Freezing one spin at a time: a lower bound for a 14-site piece of the square lattice in the Hubbard model

The sites, with one orbital each, lie on a square grid:

 1   2   3
 4       5   6   7   8
 9  10  11  12  13  14

The 17 nearest-neighbour bonds are 1–2–3, 5–6–7–8, 9–10–11–12–13–14, 1–4, 3–5, 4–9, 5–11, 6–12, 7–13 and 8–14. The Hamiltonian is H = −Σ tᵢⱼhᵢⱼ + U Σ nᵢ↑nᵢ↓, where hᵢⱼ = Σσ (c†ᵢσ cⱼσ + h.c.) hops along a bond. The hopping tᵢⱼ is 0.5 on the diagonals 2–4, 2–5, 3–6, 4–10, 5–10, 5–12, 6–11, 6–13, 7–12, 7–14 and 8–13, and 1 on the other bonds, with U = 3.

We bound E₀, the lowest energy of this finite lattice model with 12 electrons, from below using only 14×14 matrices.

Bounds are rounded outwards (lower ones down, upper ones up), unless marked “about”. Gaps and percentages come from the printed numbers.

The one-electron levels are −3.612, −2.541, −1.820, −1.451, −0.527, −0.070, 0.349, 0.826, 0.988, 1.361, 1.440, 1.500, 1.702 and 1.856, so 12 free electrons close a shell below a gap of 0.419. Minimizing the one-body part and the interaction separately gives about −20.04. From above, the best determinant found, which breaks spin symmetry with |n↑ − n↓| up to 0.58, gives −12.491 and a matrix-product state of bond dimension 200 gives E₀ ≤ −13.932, a correlation energy of 1.441.

Every multiplet has a state with six electrons of each spin. Write H = H↑ + H↓, where H↑ has the up spins' one-body terms and half of the interaction. The down electrons don't move in H↑ (a Falicov–Kimball model), so its minimum is found by freezing them on six sites, raising those by 1.5, and filling the lowest six levels. H↓ has the same minimum. There are 3,003 patterns, and all were bounded in interval arithmetic in 0.2 s. These are the lowest eight and the highest two. A bond is cut if just one of its ends holds a frozen electron.

frozen on | equivalent patterns | nearest-neighbour bonds cut | moving electrons there | energy ≥
{4, 5, 7, 8, 12, 13} | 1 | 10 | 1.24 | −7.5291
{2, 5, 7, 8, 12, 13} | 1 | 10 | 1.27 | −7.5114
{4, 5, 7, 12, 13, 14} | 1 | 10 | 1.25 | −7.5095
{2, 5, 6, 7, 13, 14} | 1 | 8 | 1.26 | −7.5070
{4, 5, 6, 7, 13, 14} | 1 | 8 | 1.26 | −7.5008
{4, 5, 8, 10, 12, 13} | 1 | 13 | 1.21 | −7.4937
{2, 4, 5, 8, 12, 13} | 1 | 13 | 1.22 | −7.4937
{2, 5, 7, 12, 13, 14} | 1 | 10 | 1.27 | −7.4930
{1, 2, 4, 9, 10, 11} | 1 | 3 | 1.82 | −6.5701
{1, 2, 3, 4, 9, 10} | 1 | 2 | 1.81 | −6.5652

With {4, 5, 7, 8, 12, 13} frozen, the filled levels are −2.899, −1.913, −1.439, −1.204, −0.144 and 0.071, and the next is 1.256. Before rounding, the filled levels add up to the table's first energy, so E₀ ≥ 2×(−7.5291) = −15.0582. That closes 82% of the distance from −20.04 to the upper bound and leaves 78% of the correlation energy.

Nothing yet makes the frozen and the moving electrons share one density, as the two spins do at Sᶻ = 0 in any multiplet. Adding Σ wᵢ(nᵢ↑ − nᵢ↓) to H↑ and subtracting it from H↓ leaves H unchanged, and keeps the halves mirror images. A moving electron now pays wᵢ and a frozen one −wᵢ. The table gives densities per spin and site for the pattern above, each rounded on its own, and tuned values of w, with w₁ = 0.

site | frozen | moving | trial state | w
1 | 0 | 0.66 | 0.46 | 0
2 | 0 | 0.46 | 0.43 | −0.1
3 | 0 | 0.65 | 0.45 | −0.11
4 | 1 | 0.23 | 0.42 | −0.1
5 | 1 | 0.21 | 0.40 | −0.13
6 | 0 | 0.59 | 0.42 | −0.18
7 | 1 | 0.22 | 0.42 | −0.18
8 | 1 | 0.18 | 0.42 | −0.2
9 | 0 | 0.67 | 0.46 | −0.05
10 | 0 | 0.48 | 0.43 | −0.09
11 | 0 | 0.64 | 0.46 | −0.11
12 | 1 | 0.20 | 0.44 | −0.14
13 | 1 | 0.20 | 0.35 | −0.21
14 | 0 | 0.62 | 0.44 | −0.18

lowest patterns now | bonds cut | filled levels' sum ≥ | Σw over the pattern | energy ≥
{1, 2, 5, 9, 10, 12} | 10 | −7.8242 | −0.51 | −7.3142
{4, 5, 8, 10, 12, 13} | 13 | −8.1827 | −0.87 | −7.3127
{2, 5, 6, 7, 10, 14} | 11 | −8.1712 | −0.86 | −7.3112
{1, 3, 5, 9, 10, 12} | 10 | −7.8311 | −0.52 | −7.3111
{2, 4, 6, 7, 10, 14} | 12 | −8.1410 | −0.83 | −7.3110
{2, 5, 8, 10, 12, 13} | 13 | −8.1807 | −0.87 | −7.3107

So E₀ ≥ 2×(−7.3142) = −14.6284, and the gap shrinks by 38%, to 48% of the correlation energy. For other U and electron numbers N the same steps give:

U | N | a lowest pattern at w = 0 | bonds cut | E₀ ≥ | with tuned w | E₀ ≤ (determinant)
−4 | 12 | {1, 3, 6, 9, 11, 14} | 14 | −35.321 | −34.865 | −32.217
0.5 | 12 | {2, 5, 7, 8, 12, 13} | 10 | −19.003 | −18.810 | −18.720
2 | 12 | {4, 5, 7, 8, 12, 13} | 10 | −16.421 | −15.990 | −14.812
4 | 12 | {4, 5, 7, 8, 12, 13} | 10 | −13.920 | −13.538 | −10.669
8 | 12 | {2, 5, 6, 7, 10, 14} | 11 | −11.033 | −10.774 | −7.132
16 | 12 | {2, 4, 5, 6, 7, 8} | 9 | −8.801 | −8.589 | −5.121
3 | 6 | {3, 9, 10} | 4 | −15.249 | −14.687 | −13.976
3 | 8 | {6, 8, 12, 14} | 6 | −16.894 | −16.392 | −15.323
3 | 10 | {6, 7, 9, 11, 13} | 10 | −16.469 | −16.106 | −14.486
3 | 14 | {2, 4, 5, 7, 10, 12, 14} | 17 | −12.443 | −11.979 | −9.425
3 | 16 | {1, 2, 4, 5, 7, 10, 11, 12} | 10 | −7.352 | −6.954 | −4.444
3 | 18 | {1, 2, 3, 4, 5, 6, 7, 11, 12} | 5 | −1.453 | −0.981 | 1.208